29 electrons in a three-dimensional parabolic dot

N = 29 electrons have H = Σ½(pᵢ² + rᵢ²) + ΣV(rᵢⱼ) on ℝ³, in oscillator units, with V = 10/r for each of 406 pair distances r. This is Hooke's atom with ω = 1/100 in atomic units. E is the ground-state energy.

Bounds are rounded outwards (lower ones down, upper ones up), and the constants in the tangent and Onsager bounds in the safe direction. Gaps come from the printed numbers.

Filling shells gives 2 × 1.5 + 6 × 2.5 + 12 × 3.5 + 9 × 4.5 = 100.5 for V = 0, of which 99 is internal. Keeping fractions x of the internal kinetic energy and y of the trap leaves 99√(xy).

Tangent: convexity in r² gives 1/r ≥ 3/(2 × 6.7) − r²/(2 × 6.7³). Over 406 pairs that uses 29 × 10/6.7³ ≤ 0.96422 of the trap, so E ≥ 1.5 + 99√0.03578 + 6090/6.7, at least 929.18.

Pairs: give them 0.9 of the kinetic energy and 0.99 of the trap, as 1.8p²/29 + 0.99r²/58 + 10/r each. Its levels are certified to be at least 2.3152 if even and 2.3180 if odd, and the Young diagram [2¹⁴,1] allows the most even pairs, (406 − 182)/2 = 112. So E ≥ 1.5 + 99√(0.1 × 0.01) + 112 × 2.3152 + 294 × 2.3180 ≥ 945.42. Giving them everything, as Hall and Post do, yields 946.84, which is better.

Onsager: centre a countercharge 29 on the centre of mass, ρ = 0, filling a ball of radius 6.65. Its potential is at least 43.5(1 − ρ²/132.6675)/6.65, and its self-energy is 504.6/6.65. Spreading each electron in a ball of radius 6.65/∛29 costs at most 0.9∛29/6.65. As field energy is positive, ΣV + 0.986128 × ½Σρᵢ² ≥ 10 × (113.8195 − 12.0583) up to rounding, so E ≥ 1.5 + 99√0.013872 + 1017.6120, at least 1030.77.

From above, average the C(20, 9) determinants of least quanta at internal frequency Ω. By relative quanta q, with 1/r in units of √(Ω/2π):
q | pairs | ⟨1/r⟩ | product
0 | 21395/608 | 2 | 70.378
1 | 94653/608 | 4/3 | 207.572
2 | 15729/304 | 7/6 | 60.363
3 | 34875/304 | 1 | 114.720
4 | 13275/608 | 11/12 | 20.014
5 | 15309/608 | 5/6 | 20.983
6 | 63/38 | 25/32 | 1.295
The sum is 495.325, so the energy is 1.5 + 49.5(Ω + 1/Ω) + 1976.061√Ω, and Ω = 0.13 gives E ≤ 1101.19.

Relative to the shift 1101.19 − 100.5, the gaps are 17% for the tangent, 15% for pairs and 7.0% for Onsager, so 1030.77 ≤ E ≤ 1101.19.

For other N:
N | free | tangent point | tangent bound | radius | Onsager | Ω | upper
14 | 39 | 5.25 | 268.26 | 5.25 | 286.41 | 0.18 | 316.17
28 | 96 | 6.6 | 875.85 | 6.6 | 969.90 | 0.14 | 1037.37
30 | 105 | 6.75 | 984.37 | 6.75 | 1093.42 | 0.13 | 1166.23
58 | 249 | 8.4 | 2989.52 | 8.4 | 3401.47 | 0.1 | 3559.18